Temple–Kato bounds from the top down for a quartic potential in three dimensions

A particle in three dimensions has H = −∇² + V with V = r⁴/5 (ħ²/2m = 1). E₀ < E₁ < … are its levels with angular momentum ℓ = 2. Starting from a crude lower bound on E₂, enclose E₁ and then E₀.

Bounds are rounded outwards (lower ones down, upper ones up), and energy variances are rounded up. Gaps and percentages come from the rounded numbers as printed.

Writing ψ = r²Yf(r), with Y a spherical harmonic, makes f a radial function in 7 dimensions, with ∇²f = f″ + 6f′/r and weight r⁶.

The harmonic potential V₀ = 9r²/4 has levels eₙ = (3/2)(4n + 7). Since
  V − V₀ + 19/3 = r⁴/5 − 9r²/4 + 19/3 = (1/5)(r² − 45/8)² + 1/192 ≥ 0
min–max gives E₂ ≥ 45/2 − 19/3 = 97/6.

Write η for a state's mean energy and σ² for its variance. For χ = (r² − 5/2)φ with φ = e^(−3r²/4), (H − 12)χ = (r⁶/5 − 11r⁴/4 + 81r²/8 − 41/4)φ. Averaging over the normalized φ², ⟨rⁿ⁺²⟩/⟨rⁿ⟩ = (n + 7)/3, so ⟨r²⟩ = 7/3, ⟨r⁴⟩ = 7, ⟨r⁶⟩ = 77/3, ⟨r⁸⟩ = 1001/9, ⟨r¹⁰⟩ = 5005/9 and ⟨r¹²⟩ = 85085/27. Then
  ‖χ‖² = ⟨r⁴ − 5r² + 25/4⟩ = 7 − 35/3 + 25/4 = 19/12
  (χ, (H − 12)χ) = ⟨r⁸/5 − 13r⁶/4 + 17r⁴ − 569r²/16 + 205/8⟩ = 1001/45 − 1001/12 + 119 − 3983/48 + 205/8 = 341/720
  ‖(H − 12)χ‖² = ⟨r¹²/25 − 11r¹⁰/10 + 929r⁸/80 − 4783r⁶/80 + 10169r⁴/64 − 3321r²/16 + 1681/16⟩ = 17017/135 − 11011/18 + 929929/720 − 368291/240 + 71183/64 − 7749/16 + 1681/16 = 7493/1728
so η₁ = 12 + (341/720)/(19/12) = 14021/1140 and σ₁² = (7493/1728)/(19/12) − (341/1140)² < 2.65. As (H − E₁)(H − 97/6) ≥ 0, E₁ ≥ 14021/1140 − 2.65/(97/6 − 14021/1140) > 11.613.

Now E₁ ≥ 23/2 serves in Temple's inequality for the lowest level. For f = φ = e^(−3r²/5), (H − 42/5)f = (r⁴/5 − 36r²/25)φ. Averaging over the normalized φ², ⟨rⁿ⁺²⟩/⟨rⁿ⟩ = 5(n + 7)/12, so ⟨r²⟩ = 35/12, ⟨r⁴⟩ = 175/16, ⟨r⁶⟩ = 9625/192 and ⟨r⁸⟩ = 625625/2304. Then
  (f, (H − 42/5)f) = ⟨r⁴/5 − 36r²/25⟩ = 35/16 − 21/5 = −161/80
  ‖(H − 42/5)f‖² = ⟨r⁸/25 − 72r⁶/125 + 1296r⁴/625⟩ = 25025/2304 − 231/8 + 567/25 = 268793/57600
so η = 42/5 − 161/80 = 511/80 and σ² = 268793/57600 − (161/80)² = 2219/3600. Thus E₀ ≥ 511/80 − (2219/3600)/(23/2 − 511/80) > 6.266.

Since E₀ ≤ 511/80, also (H − 511/80)(H − E₁) ≥ 0, and χ gives Kato's E₁ ≤ 14021/1140 + 2.65/(14021/1140 − 511/80) < 12.748.

So 6.266 ≤ E₀ ≤ 6.388, a gap of 1.9% of the height above the bottom of the well. Numerically (uncertified) E₀ ≈ 6.3407. On the same scale the lower bound misses it by 1.2%, and the upper by 0.75%. The interval 11.613 ≤ E₁ ≤ 12.748, around the numerical 12.0724, is 20% of the numerical spacing.